Sturmian bounds for H₉⁸⁺ as a heptagonal bipyramid

Nuclei 1–7 (charge 1) are at height z = 0, 2.3 from the z axis, at azimuths 0°, 360/7°, …, 2160/7°; nucleus 8 (charge 1) is at (0,0,1.2); nucleus 9 (charge 1) is at (0,0,−1.2). They are held fixed. An electron in ℝ³, at distances r₁, …, r₉ from them, has H = −½Δ − 1/r₁ − … − 1/r₉ in atomic units. We enclose its ground energy E.

Bounds are rounded outwards (lower ones down, upper ones up), and the ratios Mv/v up for E's lower bound and down for its upper one. Gaps and percentages of −E come from the printed bounds.

The point group D₇h makes the sites within {1–7} and {8,9} equivalent. The table gives the distances Rᵢⱼ, the potential of the other charges Zⱼ, and ⟨H⟩ (rounded up) in each nucleus's own 1s orbital. Distances, overlaps and matrices are shown rounded, but used unrounded.
site | to 1–7 | to 8,9 | Σ Zⱼ/Rᵢⱼ | 1s energy
1 | 1.996 (×2), 3.60 (×2), 4.48 (×2) | 2.59 (×2) | 2.78 | −3.20
8 | 2.59 (×7) | 2.4 | 3.11 | −3.54
Site 8 gives E ≤ −3.54, and merging all 9 units of charge gives E ≥ −40.5.

In the inner product of −½Δ + k²/2, k/rᵢ = Σₙ Pᵢₙ/n, where Pᵢₙ projects on the n² Sturmians of shell n about site i (hydrogen orbitals, all with exponent k). So H ≥ −k²/2 exactly when K = Σ ZᵢPᵢₙ/n is at most k (Birman–Schwinger). Past shell N, replacing 1/n by 1/(N+1) raises K and gives a lower bound on E, while replacing it by 0 gives an upper bound. As Σₙ Pᵢₙ = 1, either leaves a finite matrix.

For N = 1, K ≤ 4.5 + ½Σ ZᵢPᵢ₁, and that sum's nonzero eigenvalues are those of Mᵢⱼ = S(Rᵢⱼ)Zⱼ, with the overlap S(R) = (1+kR)e^(−kR). For a positive v, the top one lies between the least and greatest (Mv)ᵢ/vᵢ (Collatz–Wielandt). At k = 5.1, S(1.996) = 0.00042 and the rest are under 0.0005. With v = 1 the greatest ratio is 1.001. So K ≤ 4.5 + 1.001/2 ≤ 5.1, and E ≥ −13.005.
For the upper bound, K ≥ Σ ZᵢPᵢ₁. At k = 1.57, S(1.996) = 0.180, S(2.4) = 0.110, S(2.59) = 0.086, S(3.60) = 0.023 and S(4.48) = 0.0070. Here are M, with its columns summed over equivalent sites, and a v:
M | 1–7 | 8,9 | v | Mv/v
1 | 1.421 | 0.173 | 1 | 1.593
8 | 0.605 | 1.110 | 1 | 1.714
So K reaches 1.593 ≥ 1.57, and E ≤ −1.23245.

For N = 2, K ≤ 3 + Σ Zᵢ(2Pᵢ₁/3 + Pᵢ₂/6). The ground state is positive, hence symmetric, which leaves 6 functions: the 1s, the 2s and the 2p that points away from the centroid, each summed over equivalent sites and divided by the root of their number. With w = kR, overlaps along a bond are e^(−w) times −2w²/3 (1s, 2s), 1+w−2w²/3+w³/3 (2s, 2s), 2w(1+w)/3 (1s, facing 2p), w(1+w−w²)/3 (2s, facing 2p), 1+w−w³/3 (parallel 2pσ) and 1+w+w²/3 (2pπ). At k = 3.7, let G be the Gram matrix, and d be 3.7 − 3 divided by 2Zᵢ/3 or Zᵢ/6. Then G ≤ diag(d) proves K ≤ k.
G | 1s on 1–7 | 2s on 1–7 | 2p on 1–7 | 1s on 8,9 | 2s on 8,9 | 2p on 8,9 | d
1s on 1–7 | 1.010 | −0.046 | −0.023 | 0.003 | −0.016 | −0.008 | 1.05
2s on 1–7 | −0.046 | 1.134 | 0.063 | −0.016 | 0.062 | 0.031 | 4.2
2p on 1–7 | −0.023 | 0.063 | 1.058 | −0.015 | 0.059 | 0.034 | 4.2
1s on 8,9 | 0.003 | −0.016 | −0.015 | 1.001 | −0.007 | −0.008 | 1.05
2s on 8,9 | −0.016 | 0.062 | 0.059 | −0.007 | 1.027 | 0.028 | 4.2
2p on 8,9 | −0.008 | 0.031 | 0.034 | −0.008 | 0.028 | 1.031 | 4.2
diag(d) − G has the positive pivots 0.0395, 3.01, 3.13, 0.0482, 3.16 and 3.16, so E ≥ −6.845.

More shells, with k tuned, give these bounds in interval arithmetic. Only functions invariant under D₇h are needed, as the ground state is positive.
N | functions | tail 9/(N+1) | lower | upper | gap/(−E) | time
1 | 2 | 9/2 | −12.6 | −1.2 | 287% | 30 ms
2 | 6 | 3 | −6.76 | −1.99 | 120% | 20 ms
3 | 13 | 9/4 | −4.72 | −2.75 | 50% | 20 ms
4 | 23 | 9/5 | −4.16 | −3.36 | 20% | 20 ms
6 | 55 | 9/7 | −4.002 | −3.924 | 2.0% | 30 ms
8 | 107 | 1 | −3.987 | −3.962 | 0.63% | 40 ms
12 | 296 | 9/13 | −3.9804 | −3.9745 | 0.15% | 0.1 s
16 | 628 | 9/17 | −3.9791 | −3.9765 | 0.065% | 0.6 s
20 | 1147 | 3/7 | −3.9787 | −3.9772 | 0.038% | 2.7 s
From N = 12 to 20 the gap falls like N^−2.7. The upper bound passes site 8's −3.54 by N = 6. An uncertified Ritz calculation in 423 Gaussians gives −3.9781.

A cut only misprices the weight beyond it. Here, uncertified, are the N = 20 trial state's weights ⟨Pᵢₙ⟩ in percent, the Gaussians' ⟨1/rᵢ⟩ = −∂E/∂Zᵢ, and the same derivative of the N = 2 lower bound.
site | n=1 | 2 | 3 | 4 | 5 | 6 | n>6 | ⟨1/rᵢ⟩ | at N=2
1 | 2.7 | 8.1 | 19.0 | 28.8 | 24.9 | 11.2 | 5.3 | 0.443 | 1.53
8 | 14.2 | 24.9 | 30.5 | 22.2 | 6.1 | 0.3 | 1.8 | 0.699 | 1.30
So ⟨−½Δ⟩ ≈ −3.978 + 7×0.443 + 2×0.699 ≈ 0.52. Cutting only some sites from 16 shells to 2 drops the lower bound from −3.980 to −6.018 for {1–7} (51% of −E) and −4.105 for {8,9} (3.1%).

Taking one nucleus away, with the others fixed, releases its repulsion less the rise in E:
removed | N | new E | repulsion lost | net energy released
1 | 10 | [−3.592, −3.581] | [2.7750, 2.7751] | [2.377, 2.390]
8 | 16 | [−3.4111, −3.4079] | [3.1149, 3.1150] | [2.5441, 2.5489]
Losing nucleus 8 provably releases most among these.